Raising a lower bound one operator at a time: 4 electrons in 4 orbitals of borinic acid with its B–O bond stretched to 2.25 Å

Borinic acid (BH₃O, SMILES BO), with its B–O bond stretched from 1.33 to 2.25 Å. We keep 4 electrons in 4 localized RHF/6-31G orbitals, and freeze the other 12. Filled in the mean field: 1 = p(O), 2 = σ(B–O). Empty: 3 = p(B), 4 = σ*(B–O).

Let a_p and b_p remove an up and a down electron from orbital p, and E_pq = a_p†a_q + b_p†b_q. Then H = Σ h_pq E_pq + ½ Σ (pq|rs) (E_pq E_rs − δ_qr E_ps) is defined by these rounded integrals, with h_pq = h_qp and (pq|rs) = (qp|rs) = (rs|pq). Any others are set to zero. That can drop small repulsion integrals, apart from their mean field, which we add to h. With that and the rounding, this H is only a model of the active space. Energies are in millihartree.
h11 = −2278, h22 = −2264, h33 = −967, h44 = −1420, h13 = 139, h24 = 480
(11|11) = 743, (11|22) = 579, (11|33) = 230, (11|44) = 399, (22|22) = 628, (22|33) = 296, (22|44) = 464, (33|33) = 477, (33|44) = 396, (44|44) = 479
(12|12) = 43, (13|13) = 12, (14|14) = 13, (23|23) = 9, (24|24) = 140, (34|34) = 27
(11|13) = −68, (11|24) = −182, (22|13) = −36, (22|24) = −135, (33|13) = 23, (33|24) = 78, (44|13) = −5, (44|24) = 2
(12|14) = −20, (12|34) = 9, (13|24) = 33, (14|23) = 4, (23|34) = 14

E₀ is the lowest energy of this finite-basis H for N↑ = 2 up and N↓ = 2 down electrons. Write u_p = a_p†a_p and d_p = b_p†b_p for the occupations. ⟨H⟩ is linear in the moments, the expectation values of normal-ordered products, which make up the reduced density matrices (RDMs). As H is real, we can take the state to be real, so that a product and its adjoint have the same moment. We also average every state over exchanging up and down, so that ⟨d1⟩ = ⟨u1⟩ and so on. Minimizing ⟨H⟩ over all values of the moments that meet a chosen set of necessary conditions is a semidefinite program, and gives a lower bound (the variational 2-RDM method, or bootstrap).

The N-representability conditions that we impose are:
- Sum rules: ⟨(N↑ − 2)X⟩ = ⟨(N↓ − 2)X⟩ = 0, where X is 1, a_p†a_q or b_p†b_q.
- Box bounds: a product of occupations has a moment between 0 and 1, and any other moment is within ±0.5.
- ⟨A†A⟩ ≥ 0 for each single operator A that is a product of one or two creators or annihilators.
- The square O†O has ⟨O†O⟩ ≥ 0 for every real combination O of the operators in a chosen basis, so that their moment matrix ⟨A†B⟩ is positive semidefinite. It has a block for each way of changing N↑ and N↓, up to exchanging them: a†a (with b†b and 1), a†b, aa, ba, a†a†, a†b†, a and a†. Complete blocks give the P (pair), Q (hole pair) and G (particle–hole) conditions.

This H is small enough to diagonalize, so we do that first. To make a trial state, we take the main kets of the exact lowest state, and optimize and round their amplitudes. This trial state, which we don't normalize, gives an upper bound. In its kets, pq creates the singlet pair a_p†b_q† + a_q†b_p†, and pp creates a_p†b_p†.
ψ = 1000|11 22⟩ − 161|11 44⟩ + 73|13 22⟩ − 48|13 24⟩ + 37|11 24⟩ + 21|13 44⟩ − 19|22 33⟩ − 10|22 44⟩ + 7|24 33⟩ + 6|12 34⟩ − 5|11 33⟩
Its energy is U ≈ −5512.391, and its correlation energy, counted from its first ket, is 29. The orbitals hold 1.98, 1.94, 0.02 and 0.06 electrons. By the gap we mean U minus the lower bound, and by a gain or loss a rise or fall of the lower bound. We also solve with complete blocks beforehand, and use that bound and E₀ to judge our progress and decide when to stop.

We start with the operators that come nearest to annihilating ψ, those whose ⟨A†A⟩ in ψ is under 0.3 times its average over all states with this number and spin:
Block a†a: all but the constant, u1, u2, a3†a1, a3†a2, a4†a1, a4†a2, d1, d2, b3†b1, b3†b2, b4†b1 and b4†b2
Block a†b: all but a3†b1, a3†b2, a4†b1 and a4†b2
Block aa: all but a2a1
Block ba: all but b1a1, b2a1, b1a2 and b2a2
Block a†a†: all but a3†a4†
Block a†b†: all but a3†b3†, a3†b4†, a4†b3† and a4†b4†
Block a: a3, a4
Block a†: a1†, a2†
The bound is then −5793.0.

At each step we look for single operators or small groups that would rule out the current minimizer, and shortlist them, mainly by cheap estimates that use ψ. We try each candidate by solving again, and keep the one that raises the bound most per operator. Those that we show or work through are picked afterwards: the winner, and a sample that favours large gains and violations. Choices are made before rounding, and ties or very near ties are broken arbitrarily. Gains, losses and computed bounds follow from the rounded gaps, so a very small gain or loss shows as zero. Moments, matrix entries, weights and other diagnostics are each rounded from unrounded values, so they can disagree in the last digits, or show as zero when small. Numbers are computed in floating point unless they are called proved. Proved bounds are rounded outwards, and the windows between them come from the printed numbers, as do percentages. By the minimizer we mean the optimal moments, taken near their analytic centre if they aren't unique.

The dual solution is a certificate: it writes ⟨H⟩ as the bound plus nonnegative terms, such as weighted squares. A term's slack is its value in ψ, so the slacks add up to the gap and show where the bound, or ψ, falls short. In a tight certificate, an operator's square can therefore have a large weight only if the operator nearly annihilates ψ. A certificate's split into squares isn't unique, so squares that we quote in different places can come from different splits.

Step 1. The gap is 280.6. We try 32 candidates, and show 12.
Slack in each block or other part of the certificate, leaving out any that rounds to zero: box bounds 257, single operators 4, a†a 11, a†b 3, ba 2, a†a† 1, a†b† 3.
Terms with most slack, taking at most one from each block: 280(0.5 + ⟨a2†b2†b4a4⟩) has 98; 132(0.5 + ⟨a1†b2†b4a3⟩) has 59.
(a) The minimizer has ⟨a1†b1†b3a3⟩ = −0.5 (−0.02 in ψ; coefficient 24 in ⟨H⟩, counting every term with this moment), ⟨u1⟩ = 1, ⟨u3⟩ = 0 and ⟨u1u3⟩ = 0. For O = a1†a3 + 0.4 b3†b1,
⟨O†O⟩ = [⟨u3⟩ − ⟨u1u3⟩] + 0.16[⟨u1⟩ − ⟨u1u3⟩] + 0.8⟨a1†b1†b3a3⟩ = 0.00 + 0.16 − 0.40 = −0.24, against 0.16 in ψ.
Adding b3†b1 would constrain ⟨a1†b2†b4a3⟩, ⟨a1†a2†a4a3⟩, ⟨a1†b1†b3a3⟩ and ⟨a1†a3⟩, whose box-bound terms have slack 59 + 53 + 12 + 0 = 124. It gains 120.5.
(b) The minimizer has ⟨a1†b2†b3a4⟩ = −0.5 (−0.01 in ψ; coefficient 16 in ⟨H⟩), ⟨a1†b1†b4a4⟩ = −0.5 (−0.01 in ψ; coefficient 26 in ⟨H⟩), ⟨u4⟩ = 0, ⟨u1u4⟩ = 0, ⟨u2u3⟩ = 0 and ⟨a1†a3†a4a2⟩ = 0. For O = a1†a4 + a2†a3 + 0.7 b4†b1,
⟨O†O⟩ = [⟨u4⟩ − ⟨u1u4⟩] + [⟨u3⟩ − ⟨u2u3⟩] + 0.49[⟨u1⟩ − ⟨u1u4⟩] − 2⟨a1†a3†a4a2⟩ + 1.4⟨a1†b1†b4a4⟩ + 1.4⟨a1†b2†b3a4⟩ = 0.00 + 0.00 + 0.49 + 0.00 − 0.70 − 0.70 = −0.91, against 0.45 in ψ.
Adding b4†b1 would constrain ⟨a1†a2†a4a3⟩, ⟨a1†b1†b4a4⟩, ⟨a1†b2†b3a4⟩, ⟨u1a2†a4⟩ and ⟨a1†a3⟩, whose box-bound terms have slack 53 + 13 + 8 + 0 + 0 = 74. It gains 73.2.
(c) The minimizer has ⟨a2†a4⟩ = −0.5 (0.02 in ψ; coefficient 1920 in ⟨H⟩), ⟨a1†a2†a4a3⟩ = −0.5 (−0.04 in ψ; coefficient 116 in ⟨H⟩), ⟨u2⟩ = 1, ⟨u2u4⟩ = 0 and ⟨u4a1†a3⟩ = 0. For O = a1†a3 + u4 + 0.7 a4†a2,
⟨O†O⟩ = [⟨u3⟩ − ⟨u1u3⟩] + ⟨u4⟩ + 0.49[⟨u2⟩ − ⟨u2u4⟩] + 2⟨u4a1†a3⟩ + 1.4⟨a1†a2†a4a3⟩ + 1.4⟨a2†a4⟩ = 0.00 + 0.00 + 0.49 + 0.00 − 0.70 − 0.70 = −0.91, against 0.47 in ψ.
Adding a4†a2 would constrain ⟨a2†b2†b4a4⟩, ⟨a1†b2†b4a3⟩, ⟨a1†a2†a4a3⟩ and ⟨a2†a4⟩, whose box-bound terms have slack 98 + 59 + 53 + 1 = 211. It gains 198.0.
Gains from other candidates: a3†a1 → 120.5; a4†a1 → 73.2; b4†b2 → 198.0; a3†b1 → 21.6; b2a1 → 72.0; a3†b3† → 22.6; a3†b4† → 71.1; a3† → 2.0; a4† → 2.0.
We keep a4†a2, which moves an electron from σ(B–O) to σ*(B–O).

Step 2. The gap is 82.6. We try 31 candidates, and show 8.
(a) The minimizer has ⟨a1†b2†b3a4⟩ = −0.5 (−0.01 in ψ; coefficient 16 in ⟨H⟩), ⟨a1†b1†b4a4⟩ = −0.5 (−0.01 in ψ; coefficient 26 in ⟨H⟩), ⟨u1⟩ = 0.82, ⟨u3⟩ = 0.18, ⟨u4⟩ = 0.05, ⟨u1u4⟩ = 0.04, ⟨u2u3⟩ = 0.16 and ⟨a1†a3†a4a2⟩ = 0. For O = b1†b4 + b2†b3 + 0.8 a4†a1,
⟨O†O⟩ = [⟨u4⟩ − ⟨u1u4⟩] + [⟨u3⟩ − ⟨u2u3⟩] + 0.64[⟨u1⟩ − ⟨u1u4⟩] − 2⟨a1†a3†a4a2⟩ + 1.6⟨a1†b1†b4a4⟩ + 1.6⟨a1†b2†b3a4⟩ = 0.01 + 0.02 + 0.50 + 0.00 − 0.80 − 0.80 = −1.07, against 0.60 in ψ.
Adding a4†a1 would constrain ⟨a1†b1†b4a4⟩ and ⟨a1†b2†b3a4⟩, whose box-bound terms have slack 13 + 8 = 21. It gains 35.1.
(b) The minimizer has ⟨a2†b2†b3a3⟩ = −0.5 (0.00 in ψ; coefficient 18 in ⟨H⟩), ⟨u2d2⟩ = 0.91 and ⟨u3d3⟩ = 0.00. For O = b3a3 + 0.4 b2a2,
⟨O†O⟩ = ⟨u3d3⟩ + 0.16⟨u2d2⟩ + 0.8⟨a2†b2†b3a3⟩ = 0.00 + 0.15 − 0.40 = −0.25, against 0.15 in ψ.
Adding b2a2 would constrain ⟨a2†b2†b3a3⟩, whose box-bound term has slack 9. It gains 8.8.
(c) The minimizer has ⟨a1†b1†b3a3⟩ = −0.5 (−0.02 in ψ; coefficient 24 in ⟨H⟩), ⟨u1d1⟩ = 0.65 (0.98 in ψ), ⟨u2⟩ = 0.95 and ⟨a1†b1†b2a2⟩ = 0.00. For O = a1†b1† + a2†b2† + 0.9 a3†b3†,
⟨O†O⟩ = [1 − 2⟨u1⟩ + ⟨u1d1⟩] + [1 − 2⟨u2⟩ + ⟨u2d2⟩] + 0.81[1 − 2⟨u3⟩ + ⟨u3d3⟩] + 2⟨a1†b1†b2a2⟩ + 1.8⟨a1†b1†b3a3⟩ + 1.8⟨a2†b2†b3a3⟩ = 0.01 + 0.01 + 0.52 + 0.00 − 0.90 − 0.90 = −1.26, against 0.78 in ψ.
Adding a3†b3† would constrain ⟨a1†b1†b3a3⟩ and ⟨a2†b2†b3a3⟩, whose box-bound terms have slack 12 + 9 = 21. It gains 20.1.
Gains from other candidates: b3†b1 → 28.9; b4†b2 → 14.1; a4†b1 → 31.4; a4†b2 → 8.0; b1a1 → 23.8.
We keep a4†a1, which moves an electron from p(O) to σ*(B–O). The new certificate has a4†a1 in the square of a2†a3 − 0.27 a1†a4 − 0.27 b1†b4 − 0.16 a4†a1 + …, with weight 301, and its cross terms with a4†a1 supply 98 of the coefficient 116 of ⟨a1†a2†a4a3⟩ in ⟨H⟩.

In tables, O combines the new operators, and perhaps some already in the basis, so that its square has a negative average at the minimizer.

Step 3. The gap is 47.5. We try 26 candidates, and show 10.
Slack by part: box bounds 20.5, a†a 20.6, a†b 5.4, aa 0.1, ba 0.5, a†a† 0.1, a†b† 0.3.
Terms with most slack: the square of b2†b4 + 0.55 b1†b3 + 0.45 u3 + 0.42 d3 + … with weight 352 has 15; 24(0.5 + ⟨a1†b1†b3a3⟩) has 12.
The off-diagonal moments that lower the minimizer's energy most, relative to ψ, are ⟨d1a2†a4⟩ = 0.08 (0.03 in ψ; coefficient −728 in ⟨H⟩), ⟨u1a2†a4⟩ = 0.08 (0.02 in ψ; coefficient −648 in ⟨H⟩) and ⟨a1†b2†b4a3⟩ = −0.24 (−0.05 in ψ; coefficient 132 in ⟨H⟩).
The minimizer has ⟨a1†b2†b4a3⟩ = −0.24 (−0.05 in ψ; coefficient 132 in ⟨H⟩). For A = b1†b3, B = d4, C = a4†a2 and D = u2,
⟨A†A⟩ = ⟨u3⟩ − ⟨u1u3⟩ = 0.073
⟨A†B⟩ = ⟨u4a1†a3⟩ = −0.018, ⟨B†B⟩ = ⟨u4⟩ = 0.056
⟨A†C⟩ = ⟨a1†b2†b4a3⟩ = −0.236, ⟨B†C⟩ = ⟨d4a2†a4⟩ = −0.020, ⟨C†C⟩ = ⟨u2⟩ − ⟨u2u4⟩ = 0.94
⟨A†D⟩ = ⟨d2a1†a3⟩ = 0.128, ⟨B†D⟩ = ⟨u2d4⟩ = 0.042, ⟨C†D⟩ = 0, ⟨D†D⟩ = ⟨u2⟩ = 0.94
So O = A + 0.4B + 0.3C − 0.2D has ⟨O†O⟩ = −0.015, against 0.078 in ψ.
Adding u2 gains 4.9.
Other candidates:
add | O | ⟨O†O⟩ | in ψ | gain
1 | b1†b3 + 0.4 d4 + 0.3 u3 + 0.3 a4†a2 − 0.2 | −0.028 | 0.074 | 5.2
a3†a1 | b1†b3 + 0.5 a3†a1 | −0.20 | 0.24 | 22.2
d2 | b1†b3 + 0.3 u3 + 0.3 a4†a2 − 0.2 d2 | −0.021 | 0.075 | 5.1
b4†b1 | a2†a3 − b2†b3 − 0.2 a4†a1 + 0.2 b4†b1 | −0.027 | 0.043 | 0.5
a3†b1 | a1†b3 − 0.5 a3†b1 | −0.28 | 0.23 | 11.3
a3†b2 | a2†b3 − 0.5 a3†b2 | −0.28 | 0.24 | 16.4
b1a1 | b3a3 + 0.5 b1a1 | −0.29 | 0.23 | 11.3
b1a2 | b3a4 + 0.3 b1a2 | −0.056 | 0.060 | 11.0
a3†b3† | a1†b1† + 0.5 a3†b3† | −0.29 | 0.23 | 19.3
We keep a3†a1, which moves an electron from p(O) to p(B).

Step 4. The gap is 25.26. We try 24 candidates, and show 9.
Terms with most slack: 18(0.5 + ⟨a2†b2†b3a3⟩) has 9; the square of b2†b4 + 0.5 d3 + 0.25 a4†a2 + 0.18 b1†b3 + … with weight 527 has 8; the square of a2†b4 − 0.52 a4†b4 + 0.35 a2†b2 − 0.1 a3†b3 + … with weight 291 has 5.
(a) The minimizer has ⟨a1†b2†b4a3⟩ = −0.082 (−0.050 in ψ; coefficient 132 in ⟨H⟩), ⟨a1†b2†b3a4⟩ = −0.049 (−0.01 in ψ; coefficient 16 in ⟨H⟩), ⟨u1d2⟩ = 0.91, ⟨u3d4⟩ = 0.0041 and ⟨a3†b4†b3a4⟩ = 0.0008. For O = b3a4 + 0.5 b4a3 + 0.1 b1a2,
⟨O†O⟩ = 1.25⟨u3d4⟩ + 0.01⟨u1d2⟩ + ⟨a3†b4†b3a4⟩ + 0.2⟨a1†b2†b4a3⟩ + 0.1⟨a1†b2†b3a4⟩ = 0.0051 + 0.0091 + 0.0008 − 0.0164 − 0.0049 = −0.0063, against 0.0037 in ψ.
Adding b1a2 gains 0.93.
(b) The minimizer has ⟨a2†b2†b3a3⟩ = −0.5 (0.00 in ψ; coefficient 18 in ⟨H⟩), ⟨u2⟩ = 0.94, ⟨u3⟩ = 0.03 and ⟨u2u3⟩ = 0.02. For O = a2†a3 + 0.4 b3†b2,
⟨O†O⟩ = [⟨u3⟩ − ⟨u2u3⟩] + 0.16[⟨u2⟩ − ⟨u2u3⟩] + 0.8⟨a2†b2†b3a3⟩ = 0.01 + 0.15 − 0.40 = −0.24, against 0.15 in ψ.
Adding b3†b2 gains 9.46.
(c) The minimizer has ⟨u2d2⟩ = 0.89 and ⟨u3d3⟩ = 0.00. For O = a2†b2† + 0.4 a3†b3†,
⟨O†O⟩ = [1 − 2⟨u2⟩ + ⟨u2d2⟩] + 0.16[1 − 2⟨u3⟩ + ⟨u3d3⟩] + 0.8⟨a2†b2†b3a3⟩ = 0.01 + 0.15 − 0.40 = −0.24, against 0.18 in ψ.
Adding a3†b3† gains 9.64.
Gains from other candidates: u1 → 5.02; a3†b1 → 1.38; a3†b2 → 8.89; b2a1 → 0.93; b2a2 → 11.04; a4†b4† → 2.65.
We keep b2a2, which takes a pair from σ(B–O). To see why b4a4 and b2a2 go together, note that b4a4|11 44⟩ = b2a2|11 22⟩. These kets have amplitudes −161 and 1000 in ψ, so they cancel in b4a4 + 0.16 b2a2. Its square averages to 0.0021 in ψ, against 0.026 for b4a4 alone. The new certificate has b2a2 in the square of b4a4 + 0.25 b3a3 + 0.25 b4a2 + 0.13 b2a2 + …, with weight 287, and its cross terms with b2a2 supply all of the coefficient 18 of ⟨a2†b2†b3a3⟩ in ⟨H⟩.

Step 5. The gap is 14.22. We try 27 candidates, and show 9.
Slack by part: a†a 11.4, a†b 1.9, ba 0.6, a†b† 0.3.
Terms with most slack: the square of b2†b4 + 0.57 d3 + 0.37 d4 + 0.29 a2†a4 + … with weight 337 has 8.1; the square of a2†b4 − 0.97 a4†b4 + 0.23 a2†b2 − 0.08 a1†b3 + … with weight 114 has 1.8.
add | O | ⟨O†O⟩ | in ψ | gain
1 | b1†b3 + b2†b4 + 0.8 a1†a3 + 0.4 a4†a2 + 0.2 a3†a1 − 0.4 | −0.11 | 0.13 | 8.43
u1 | a1†a3 + 0.9 b2†b4 + 0.8 b1†b3 − 0.4 u1 + 0.4 a4†a2 | −0.078 | 0.12 | 8.52
u2 | b1†b3 + b2†b4 + 0.8 a1†a3 − 0.4 u2 + 0.4 a4†a2 + 0.3 a3†a1 | −0.13 | 0.15 | 8.26
d1 | b2†b4 + 0.9 b1†b3 + 0.8 a1†a3 + 0.4 a4†a2 − 0.4 d1 + 0.2 a3†a1 | −0.13 | 0.12 | 8.42
d2 | b1†b3 + 0.8 a1†a3 + 0.8 b2†b4 + 0.4 a4†a2 − 0.4 d2 + 0.2 a3†a1 | −0.13 | 0.12 | 8.39
b3†b1 | b2†b4 + 0.7 a1†a3 + 0.4 u3 + 0.3 a4†a2 + 0.2 b3†b1 | −0.014 | 0.045 | 1.66
a3†b1 | a1†b3 − 0.1 a3†b1 | −0.012 | 0.0067 | 0.96
b1a1 | b3a3 + 0.1 b1a1 | −0.012 | 0.0067 | 1.10
a3†b3†, a4†b4† | a1†b1† + 0.1 a3†b3† + 0.04 a4†b4† | −0.013 | 0.0076 | 1.32
We keep u1, which counts the up electrons in p(O).

Step 6. The gap is 5.70. We try 24 candidates, and show 7.
Slack by part: a†a 5.0, a†b 0.1, ba 0.4, a†b† 0.2.
Terms with most slack: the square of b2†b4 + 0.46 d3 + 0.26 u3 + 0.24 b1†b3 + … with weight 543 has 2.8.
(a) The minimizer has ⟨a1†a2†a4a3⟩ = −0.08 (−0.04 in ψ; coefficient 116 in ⟨H⟩) and ⟨a1†b2†b3a4⟩ = −0.05 (−0.01 in ψ; coefficient 16 in ⟨H⟩). For A = a1†a4, B = b1†b4 and C = a3†a2,
⟨A†A⟩ = ⟨u4⟩ − ⟨u1u4⟩ = 0.0068
⟨A†B⟩ = ⟨a1†b4†b1a4⟩ = 0.0015, ⟨B†B⟩ = ⟨u4⟩ − ⟨u1u4⟩ = 0.007
⟨A†C⟩ = −⟨a1†a2†a4a3⟩ = 0.085, ⟨B†C⟩ = ⟨a1†b2†b3a4⟩ = −0.052, ⟨C†C⟩ = ⟨u2⟩ − ⟨u2u3⟩ = 0.95
So O = A − 0.7B − 0.1C has ⟨O†O⟩ = −0.0067, against 0.0048 in ψ.
Adding a3†a2 gains 0.49.
(b) The minimizer has ⟨a1†a2†a4a3⟩ = −0.08 (−0.04 in ψ; coefficient 116 in ⟨H⟩) and ⟨a1†b1†b3a3⟩ = −0.10 (−0.02 in ψ; coefficient 24 in ⟨H⟩). For A = a1†a3, B = b2†b4, C = a4†a2 and D = b3†b1,
⟨A†A⟩ = ⟨u3⟩ − ⟨u1u3⟩ = 0.0150
⟨A†B⟩ = ⟨a1†b4†b2a3⟩ = 0.0135, ⟨B†B⟩ = ⟨u4⟩ − ⟨u2u4⟩ = 0.036
⟨A†C⟩ = ⟨a1†a2†a4a3⟩ = −0.085, ⟨B†C⟩ = ⟨a2†b2†b4a4⟩ = −0.159, ⟨C†C⟩ = ⟨u2⟩ − ⟨u2u4⟩ = 0.96
⟨A†D⟩ = ⟨a1†b1†b3a3⟩ = −0.096, ⟨B†D⟩ = ⟨a1†a2†a4a3⟩ = −0.085, ⟨C†D⟩ = ⟨a1†b4†b2a3⟩ = 0.01, ⟨D†D⟩ = ⟨u1⟩ − ⟨u1u3⟩ = 0.98
So O = A + 0.7B + 0.2C + 0.16D has ⟨O†O⟩ = −0.013, against 0.031 in ψ.
Adding b3†b1 gains 2.52.
Gains from other candidates: b3†b2 → 0.93; b4†b2 → 2.51; a3†b1 → 0.48; a3†b3† → 0.55; a4†b3† → 0.17.
We keep b3†b1, which moves an electron from p(O) to p(B).

Step 7. The gap is 3.18. We try 22 candidates, and show 8.
Slack by part: a†a 2.54, a†b 0.08, ba 0.34, a†b† 0.22.
Terms with most slack: the square of b2†b4 + 0.37 d3 + 0.25 u4 + 0.22 b1†b3 + … with weight 573 has 1.9.
add | O | ⟨O†O⟩ | in ψ | gain
b3†b2 | b1†b4 − 0.6 a2†a3 − 0.1 b3†b4 + 0.08 a4†a1 − 0.05 b3†b2 | −0.0014 | 0.0021 | 0.39
b4†b2 | a1†a3 + 0.2 u4 + 0.07 b4†b2 − 0.06 u1 + 0.04 a4†a2 + 0.04 b3†b1 | −0.0011 | 0.0011 | 1.43
a3†b2 | a1†b2 − 0.7 a1†b4 + 0.3 a3†b4 + 0.1 a3†b2 | −0.0011 | 0.00077 | 0.04
a4†b2 | a2†b4 + 0.8 a1†b3 − 0.2 a4†b2 | −0.0080 | 0.0040 | 0.39
b2a1 | b4a3 + 0.07 b2a1 | −0.0021 | 0.0010 | 0.66
b2a1, b1a2 | b4a3 + b3a4 + 0.1 b2a1 + 0.1 b1a2 | −0.0093 | 0.0047 | 0.72
b1a2 | b3a4 + 0.07 b1a2 | −0.0021 | 0.0010 | 0.66
a4†b4† | a2†b2† + 0.7 a1†b1† + 0.2 a4†b4† | −0.020 | 0.0038 | 0.81
We keep b4†b2, which moves an electron from σ(B–O) to σ*(B–O).

Step 8. The gap is 1.748. We try 23 candidates, and show 7.
(a) The minimizer has ⟨a1†b1†b4a4⟩ = −0.05 (−0.01 in ψ; coefficient 26 in ⟨H⟩) and ⟨u2d2⟩ = 0.953 (0.962 in ψ). For A = a2†b2†, B = a1†b1† and C = a4†b4†,
⟨A†A⟩ = 1 − 2⟨u2⟩ + ⟨u2d2⟩ = 0.021
⟨A†B⟩ = ⟨a1†b1†b2a2⟩ = −0.002, ⟨B†B⟩ = 1 − 2⟨u1⟩ + ⟨u1d1⟩ = 0.001
⟨A†C⟩ = ⟨a2†b2†b4a4⟩ = −0.154, ⟨B†C⟩ = ⟨a1†b1†b4a4⟩ = −0.045, ⟨C†C⟩ = 1 − 2⟨u4⟩ + ⟨u4d4⟩ = 0.96
So O = A + 0.9B + 0.2C has ⟨O†O⟩ = −0.021, against 0.0038 in ψ.
Adding a4†b4† gains 0.695.
(b) The minimizer has ⟨a1†b2†b3a4⟩ = −0.021 (−0.006 in ψ; coefficient 16 in ⟨H⟩), ⟨a1†b2†b4a3⟩ = −0.063 (−0.050 in ψ; coefficient 132 in ⟨H⟩), ⟨u3d4⟩ = 0.0020 (0.0033 in ψ), ⟨u1d2⟩ = 0.96, ⟨a1†b2†b1a2⟩ = 0.00 and ⟨a3†b4†b3a4⟩ = 0.0006. For O = b4a3 + b3a4 + 0.1 b2a1 + 0.1 b1a2,
⟨O†O⟩ = 2⟨u3d4⟩ + 0.02⟨u1d2⟩ + 2⟨a3†b4†b3a4⟩ + 0.4⟨a1†b2†b4a3⟩ + 0.4⟨a1†b2†b3a4⟩ + 0.02⟨a1†b2†b1a2⟩ = 0.0040 + 0.0192 + 0.0012 − 0.0252 − 0.0084 + 0.0000 = −0.0092, against 0.0047 in ψ.
Adding b2a1 and b1a2 gains 0.737, and separately they gain 0.667 and 0.667.
Gains from other candidates: b3†b2 → 0.300; a3†b2 → 0.038; a4†b2 → 0.290; b2a1 → 0.667; b1a2 → 0.667.
We keep a4†b4†, which puts a pair into σ*(B–O). Note that a2†b2†|11 44⟩ = a4†b4†|11 22⟩. These kets have amplitudes −161 and 1000 in ψ, so they cancel in a2†b2† + 0.16 a4†b4†. Its square averages to 0.0021 in ψ, against 0.026 for a2†b2† alone. The new certificate has a4†b4† in the square of a2†b2† + 0.79 a1†b1† − 0.26 a2†b4† + 0.15 a4†b4† + …, with weight 78, and its cross terms with a4†b4† supply 19 of the coefficient 26 of ⟨a1†b1†b4a4⟩ in ⟨H⟩.

Step 9. The gap is 1.053. We try 22 candidates, and show 10.
Terms with most slack: the square of b2†b4 + 0.59 b1†b3 + 0.44 d3 + 0.44 a2†a4 + … with weight 339 has 0.47; the square of b4a3 − b3a4 − 0.26 b3a2 + 0.26 b2a3 + … with weight 93 has 0.13.
add | O | ⟨O†O⟩ | in ψ | gain
a3†a2, b3†b2 | a1†a4 − b1†b4 − 0.07 a3†a2 + 0.07 b3†b2 | −0.0045 | 0.0020 | 0.195
b4†b1 | a2†a3 − b2†b3 − 0.07 a4†a1 + 0.07 b4†b1 | −0.0016 | 0.0019 | 0.119
a3†b1 | a1†b3 − 0.04 a3†b1 | −0.00087 | 0.00063 | 0.089
a3†b2 | a1†b4 − 0.07 a3†b2 | −0.0018 | 0.0010 | 0.521
a4†b2 | a1†b3 + 0.8 a2†b4 − 0.15 a4†b2 | −0.0051 | 0.0023 | 0.169
b1a1 | b3a3 + 0.04 b1a1 | −0.00085 | 0.00062 | 0.130
b2a1 | b4a3 + 0.07 b2a1 | −0.0020 | 0.0010 | 0.640
b2a1, b1a2 | b4a3 + b3a4 + 0.1 b2a1 + 0.1 b1a2 | −0.011 | 0.0047 | 0.746
b1a2 | b3a4 + 0.07 b1a2 | −0.0020 | 0.0010 | 0.640
a3†b4† | a1†b2† + 0.07 a3†b4† | −0.0019 | 0.0010 | 0.621
We keep b2a1, which takes a pair from p(O) and σ(B–O). Note that b4a3|13 24⟩ = b2a1|11 22⟩. These kets have amplitudes −48 and 1000 in ψ, so they cancel in b4a3 + 0.048 b2a1. Its square averages to 0.00067 in ψ, against 0.0033 for b4a3 alone. The new certificate has b2a1 in the square of b4a3 + 0.2 b3a2 + 0.18 b2a3 + 0.04 b2a1 + …, with weight 436, and its cross terms with b2a1 supply 35 of the coefficient 132 of ⟨a1†b2†b4a3⟩ in ⟨H⟩.

Step 10. The gap is 0.413. We try 19 candidates, and show 8.
Terms with most slack: the square of b2†b4 + 0.42 a1†a3 + 0.37 d3 + 0.34 u3 + … with weight 404 has 0.14; the square of b3a3 + 0.49 b4a4 + 0.14 b4a2 + 0.14 b2a4 + … with weight 290 has 0.043.
add | O | ⟨O†O⟩ | in ψ | gain
a3†a2 | b1†b4 − 0.9 a1†a4 + 0.5 b1†b2 + 0.06 a3†a2 | −0.0019 | 0.0013 | 0.122
b3†b2 | a1†a4 − 0.9 b1†b4 + 0.5 a1†a2 + 0.06 b3†b2 | −0.0019 | 0.0013 | 0.124
a3†b1 | a1†b3 − 0.04 a3†b1 | −0.00091 | 0.00063 | 0.067
a4†b2 | a1†b3 + 0.8 a2†b4 − 0.14 a4†b2 | −0.0038 | 0.0021 | 0.061
b1a1 | b3a3 + 0.04 b1a1 | −0.00088 | 0.00062 | 0.154
a3†a4† | a1†a2† + 0.15 a2†a3† + 0.04 a3†a4† | −0.00021 | 0.000013 | 0.020
a3†b3† | a1†b1† + 0.04 a3†b3† | −0.00089 | 0.00069 | 0.132
a3†b4†, a4†b3† | a1†b2† + a2†b1† + 0.1 a3†b4† + 0.07 a4†b3† | −0.0039 | 0.0031 | 0.115
We keep b1a1, which takes a pair from p(O). Note that b3a3|22 33⟩ = b1a1|11 22⟩. These kets have amplitudes −19 and 1000 in ψ, so they cancel in b3a3 + 0.019 b1a1. Its square averages to 0.00015 in ψ, against 0.00046 for b3a3 alone. The new certificate has b1a1 in the square of b3a3 + 0.26 b4a4 + 0.08 b4a2 + 0.016 b1a1 + …, with weight 378, and its cross terms with b1a1 supply 12 of the coefficient 24 of ⟨a1†b1†b3a3⟩ in ⟨H⟩.

With 10 operators added, the bound is −5512.650 and the gap is 0.259. We stop here, because little is left to gain in this way.

Gains from completing one block: a†a → 0.140; a†b → 0.133; aa → 0.041; ba → 0.075; a†a† → 0.041; a†b† → 0.137.
Completing every block, which gives all of P, Q and G, would leave a gap of 0.092. Adding the T1 and T2 conditions as well, ⟨O†O + OO†⟩ ≥ 0 for every cubic O, would leave 0.006.

A cheaper search takes the candidate with the highest score per operator at each step, without trying the others. Let −v be the lowest eigenvalue that the candidate's block would have at the minimizer, and s the average in ψ of that eigenvector's square. From the same start, each score picks up to 10 operators, and stops sooner if it finds no candidate that fits. These are its picks, and the gap after each:
By the violation v: a3†a2 → 218.7; a4†a2 → 54.3; b1a1 → 31.2; b2a1 → 18.44; u1 → 14.12; a4†b4† → 11.85; b2a2 → 7.18; b3†b2 → 6.62; b4†b2 → 4.33; b3†b1 → 1.069.
By the relative violation v/(v + s): a4†a2 → 82.6; a4†a1 → 47.5; a4†b4† → 44.1; a4†b2 → 42.4; a3†b3† → 23.05; b2a2 → 22.89; a4†b1 → 14.70; u2 → 8.17; d2 → 7.95; a3†b4† → 6.05.
By their product v²/(v + s): a4†a1 → 207.4; a4†a2 → 47.5; a3†b3† → 28.17; b2a1 → 17.50; b2a2 → 14.09; u1 → 6.90; a4†b4† → 6.21; a3†a1, b3†b1 and b4†b2 → 0.281.
The search above left 0.259 after 10 operators.

The sum-of-squares certificate for the conditions that we chose, rounded to rational numbers and verified in exact arithmetic, proves E₀ ≥ −5512.651. These are some of its main squares:
weight | operator | slack
469 | b4a3 + 0.17 b3a2 + 0.14 b2a3 + 0.11 b4a1 + … | 0.006
449 | a2†a4 + 0.44 d3 + 0.35 u3 + 0.28 d4 + … | 0.079
245 | a2†a3 − 0.36 a1†a4 − 0.24 a1†a2 + 0.16 a2†a1 + … | 0.004
242 | b4a4 + 0.27 b4a2 + 0.27 b2a4 + 0.14 b2a2 + … | 0.008
131 | b2†b4 + 0.32 u3 + 0.29 u4 − 0.26 d4 + … | 0.013
54 | b1†b3 + 0.6 a1†a3 + 0.19 u4 + 0.18 d4 + … | 0.005
Since b4a3 takes an electron from the nearly empty p(B), it nearly annihilates ψ, and its square averages to only 0.0033 there.

With the trial state, we have proved −5512.651 ≤ E₀ ≤ −5512.391, a window of 0.260, or 0.90% of ψ's correlation energy. Our earlier diagonalization gave E₀ ≈ −5512.397, so the lower bound is off by 0.254 and the upper by 0.006.